A strict-correlation bound on the ground state of two electrons hopping on 12 sites of a triangular lattice

A finite lattice model has two spin-polarized electrons, at most one per site. Along two unit vectors at 60°, the sites are A (4,0), B (5,0), C (6,0), D (1,1), E (4,1), F (5,1), G (1,2), H (2,2), J (3,2), K (0,3), L (2,3), M (3,3):

       A B C
  D     E F
   G H J
  K   L M

The Coulomb pair energy 120/r is rounded to w = 120, 69, 60, 45, 40, 35, 33, 30, 28, 26, 23 at squared distances r² = 1, 3, 4, 7, 9, 12, 13, 16, 19, 21, 27. A trap 24r² around J gives the rounded site energies v = A 72, B 96, C 168, D 168, E 24, F 72, G 96, H 24, J 0, K 168, L 24, M 24. With n_i counting the particles on site i, the Hamiltonian is Ĥ = T + Σ v_i n_i + W, where W is the total repulsion and T hops with amplitude −t = −10 along the bonds AB, AE, BC, BE, BF, CF, DG, EF, EJ, GH, GK, HJ, HL, JL, JM, LM. E₀ is its lowest eigenvalue.

Bounds are rounded outwards (lower ones down, upper ones up). Gaps come from the printed numbers.

The pair energies are
    B   C  D   E   F   G   H   J   K   L   M
A 120  60 45 120  69  45  60  69  33  45  45
B     120 33 120 120  35  45  60  28  40  45
C         26  69 120  28  35  45  23  33  40
D             40  30 120  69  45  69  45  35
E                120  45  69 120  35  60  69
F                     33  45  69  28  45  60
G                        120  60 120  69  45
H                            120  69 120  69
J                                 45 120 120
K                                     60  40
L                                        120

Upper bounds. Without hopping, the best configuration (list of occupied sites) is EL, with repulsion 60 and site energy 48, so E₀ ≤ 108. A trial vector from diagonalizing 66 states gives E₀ ≤ 80.20, with ⟨n⟩ = A 0.09, B 0.07, C 0.002, D 2×10⁻⁵, E 0.72, F 0.10, G 0.004, H 0.20, J 0.16, K 2×10⁻⁵, L 0.49, M 0.17 (rounding makes them total 2.01). Gaps are relative to the 27.80 that hopping gains.

Lower bounds. For any potential u, Ĥ = (T + Σ (v_i + u_i) n_i) + (W − Σ u_i n_i). The first part describes free fermions, and is at least the sum of its lowest filled levels, which are rounded down here. The second is classical, and is at least its minimum over the 66 configurations.
1. Take u = 0. The filled levels sum to −14.91 + 15.21 = 0.30. The classical minimum is 23, at CK. So E₀ ≥ 23.30 (gap 205%).
2. Take u = −v, which leaves bare hopping. The filled levels sum to −31.38 − 25.82 = −57.20. The classical minimum is 60 + 48 = 108, at EL. So E₀ ≥ 50.80 (gap 106%).
3. Take the mean field of the trial occupations, Σ_{j≠i} w_ij ⟨n_j⟩, rounded and shifted: u = (67, 67, 25, 0, 18, 66, 29, 65, 119, 3, 30, 67). The filled levels sum to 37.25 + 46.61 = 83.86. The classical minimum is 60 − 186 = −126, at BJ. So E₀ ≥ −42.14 (gap 440%).
4. Maximize over u, which is Kohn–Sham theory with the strictly correlated functional, and round: u = (24, 15, 0, 0, 50, 24, 15, 50, 76, 0, 41, 50). The filled levels sum to 44.19 + 60.60 = 104.79. The classical minimum is 69 − 100 = −31, at AJ (tied with 10 others). So E₀ ≥ 73.79 (gap 23%).

Before u is rounded, mixtures of the free ground states and of the classical minima share one density, A 0.09, B 0.08, C 0.003, D ≈0, E 0.64, F 0.10, G 0.004, H 0.18, J 0.28, K ≈0, L 0.47, M 0.16 (uncertified; rounding makes them total 2.01). The determinant of the filled levels is itself a trial state, with energy at most 82.4. The gap of 6.41 has two sources: the trial vector lies 1.54 above step 4's sum of levels and 4.87 above its classical minimum. Eight of the vector's likeliest configurations are
configuration | repulsion W | Σu | W − Σu above its minimum | probability
EL | 60 | 91 | 0 | 0.371
EH | 69 | 100 | 0 | 0.142
EM | 69 | 100 | 0 | 0.126
EJ | 120 | 126 | 25 | 0.076
FL | 45 | 65 | 11 | 0.040
AL | 45 | 65 | 11 | 0.037
BL | 40 | 56 | 15 | 0.030
FJ | 69 | 100 | 0 | 0.022

Changing the hopping, with u optimized anew and each gap relative to that hopping's gain:
t | E₀ ≥, with u = 0 | E₀ ≥, best u | E₀ ≤ | gap
2 | 43.9 | 105.64 | 106.53 | 61%
8 | 29.9 | 83.06 | 88.73 | 29%
10 | 23.3 | 73.79 | 80.20 | 23%
20 | −18.9 | 23.14 | 30.58 | 9.6%
80 | −342.2 | −311.22 | −303.06 | 2.0%
200 | −1022.5 | −993.91 | −986.04 | 0.72%